An off-centre donor in a parabolic well and a perpendicular magnetic field

The confinement has ω_z = 1, and B = 3 lies along z. In effective atomic units and without spin, H = ½(p + A)² + ½(z − 2)² − 1/r, with A = (−1.5y, 1.5x, 0). Enclose E, the lowest level with L_z = m = −1, in the 3D continuum.

Bounds, including intermediate ones, are rounded outwards (lower ones down, upper ones up), and each ε up to which W ≥ 0 is proved is rounded down. Gaps and percentages come from the printed numbers.

In this sector H = H₀ − 1/r with H₀ = ½p² + 1.125ρ² + ½z² − 2z + 0.5, where ρ² = x² + y². Its transverse frequency is 1.5. Its spectrum in the sector starts at E₀ = 2·1.5 + 0.5·1 − 1.5 = 2.

Dropping the harmonic terms leaves the Coulomb level n = 2, so E ≥ −1/8 − 1.5. By the diamagnetic inequality, 0.255(p + A)² − 1/r ≥ −0.5/0.51. The rest of H is at least 1.0849, so E ≥ 0.1045. The tangent 1.125ρ² ≥ 1.4309 − 0.455/ρ² turns |m| = 1 into 0.3 and n into 1.3, so dropping the well in z, E ≥ −0.3650. Giving 0.12p² to the attraction puts its level n = 2 at −0.125/0.24. Then H₀ − 0.12p² starts at 3.5·√0.76 − 1.5 ≥ 1.5512. Together, E ≥ 1.0303. From above, the trial function r e^(−λr) with nℓ = 2p has ⟨H⟩ = 0.5λ² − 0.5λ + 0.5 + 7.5/λ², and λ = 2.1 gives E ≤ 3.3557.

To prove E ≥ ε, show that H − ε has no negative eigenvalue. For a share t of the kinetic energy, write H − ε = [t(p² + λ²)/2 − 1/r] + W. The bracket is diagonal in the Sturmians, which are Coulomb functions with the common exponent λ and ⟨1/r⟩ = 1. Its entries are tλn − 1, with n = radial nodes + ℓ + 1, so only the first few are negative. If W ≥ 0, then W ≥ WP(PWP)⁻¹PW for any projector P (Aronszajn), and with P on a few Sturmians that leaves a finite matrix. For one function φ, with w = ⟨s, Wφ⟩ on each Sturmian s, the determinant changes sign, so that one negative eigenvalue is lifted, if ⟨φ, Wφ⟩ + Σw²/(tλn − 1) < 0. Sturmians left out of a table have w = 0.

Take t = 0.145, λ = 2.5 and ε = 1.28. Then H₀ − 0.0725p² starts at 3.5·√0.855 − 1.5 ≥ 1.7363. That is at least ε + tλ²/2 = 1.733125, so W ≥ 0. For the single Sturmian φ with nℓ = 2p,
  Wφ = [4.275/r − 3.905 + 1.125ρ² + ½z² − 2z]φ.
The table has each operator's element between s and φ at λ = 1. By scaling, w is their sum with the weights −3.905/2.5 = −1.562, 1.125/2.5³ = 0.072, 0.5/2.5³ = 0.032 and −2/2.5² = −0.32, plus 4.275 for s = φ.
s (nℓ) | overlap | ρ² | z² | z | w | tλn − 1 | w²/(tλn − 1)
2p | 2 | 12 | 3 | 0 | 2.111 | −0.275 | −16.20
3p | −1 | −18 | −9/2 | 0 | 0.1220 | 0.0875 | 0.1701
3d | 0 | 0 | 0 | 3 | −0.9600 | 0.0875 | 10.53
4p | 0 | 18√10/5 | 9√10/10 | 0 | 0.9107 | 0.45 | 1.843
4d | 0 | 0 | 0 | −√6/2 | 0.3919 | 0.45 | 0.3413
4f | 0 | −8√15/5 | 8√15/5 | 0 | −0.2479 | 0.45 | 0.1366
5p | 0 | −6√5/5 | −3√5/10 | 0 | −0.2147 | 0.8125 | 0.05673
5f | 0 | 2√30/5 | −2√30/5 | 0 | 0.08764 | 0.8125 | 0.0095
The last column and ⟨φ, Wφ⟩ = 2.111 add up to −1.0 < 0. That lifts the bracket's only negative entry, so E ≥ 1.28.

Now P takes all Sturmians with n ≤ N. The upper bound is Rayleigh–Ritz's in the same shells, with its own λ, and both are checked in interval arithmetic.
N | functions | λ | t | lower | upper | gap/binding | seconds, given λ
2 | 1 | 2.5 | 0.145 | 1.28 | 3.4 | 4.3 | 0.03
3 | 3 | 2.9 | 0.104 | 1.37 | 2.6 | 2.5 | 0.03
4 | 6 | 2.6 | 0.108 | 1.435 | 2.12 | 1.4 | 0.02
6 | 15 | 3 | 0.081 | 1.490 | 1.68 | 0.38 | 0.01
8 | 28 | 3 | 0.079 | 1.5028 | 1.543 | 0.081 | 0.01
11 | 55 | 4 | 0.05053 | 1.50609 | 1.5086 | 0.0051 | 0.04
15 | 105 | 4 | 0.05051 | 1.506324 | 1.506370 | 9.3e-5 | 0.1
21 | 210 | 6 | 0.02498 | 1.50634874 | 1.506349405 | 1.3e-6 | 0.3
29 | 406 | 6 | 0.024 | 1.506349395329 | 1.506349395349 | 4.1e-11 | 0.4
The binding energy obeys 0.493650604651 ≤ E₀ − E ≤ 0.493650604671, and relative gaps use its lower end. The earlier lower bounds fall short of the best upper one by 634% (free atom), 284% (diamagnetic inequality), 379% (tangent), 96.4% (shared kinetic energy) and 46% (one-function projection).

Keeping only the lowest angular momenta, at N = 15 and the same λ, with t searched afresh:
max ℓ | its weight in ψ at N = 29 (uncertified) | lower | upper
1 | 0.2032 | 1.16 | 3.2
2 | 0.3058 | 1.35 | 2.41
3 | 0.2446 | 1.442 | 2.01
4 | 0.1406 | 1.481 | 1.77
5 | 0.0655 | 1.498 | 1.64

At N = 15 and λ = 4, a small t leaves more Sturmians with tλn < 1, and a large t makes W ≥ 0 fail sooner:
t | 1/(tλ) | W ≥ 0 is proved up to ε = | lower
0.005 | 50.0 | 1.9512 | none found
0.01 | 25.0 | 1.9024 | none found
0.03 | 8.33 | 1.7071 | 1.5051
0.05051 | 4.95 | 1.50638 | 1.506324
0.1 | 2.50 | 1.0203 | 1.020

The best Ritz function's moments (uncertified), with the first trial's in brackets, are ⟨1/r⟩ ≈ 0.524 (1.05), ⟨ρ²⟩ ≈ 1.29 (1.36), ⟨z²⟩ ≈ 3.68 (0.340) and ⟨z⟩ ≈ 1.77 (0).

Other levels, bounded the same way:
sector | level | lower | upper | level − E ≥ | ≤
m = 0 | 1 | 1.40713 | 1.40716 | −0.09922 | −0.09918
m = −2 | 1 | 1.55276 | 1.55277 | 0.04641 | 0.04643
m = −3 | 1 | 1.58505 | 1.58506 | 0.07870 | 0.07872

The sector's lowest level of H + gz is concave in g, and its slope is the mean ⟨z⟩. So the chords between lower bounds at ±g and E ≤ 1.506349395349 enclose that mean.
g | lower at g | lower at −g | mean ≥ | ≤
0.6 | 2.367662645409 | 0.236874111200 | 1.43 | 2.12
0.06 | 1.610715217262 | 1.397852274336 | 1.739 | 1.809
0.006 | 1.516971837993 | 1.495685634503 | 1.7704 | 1.7773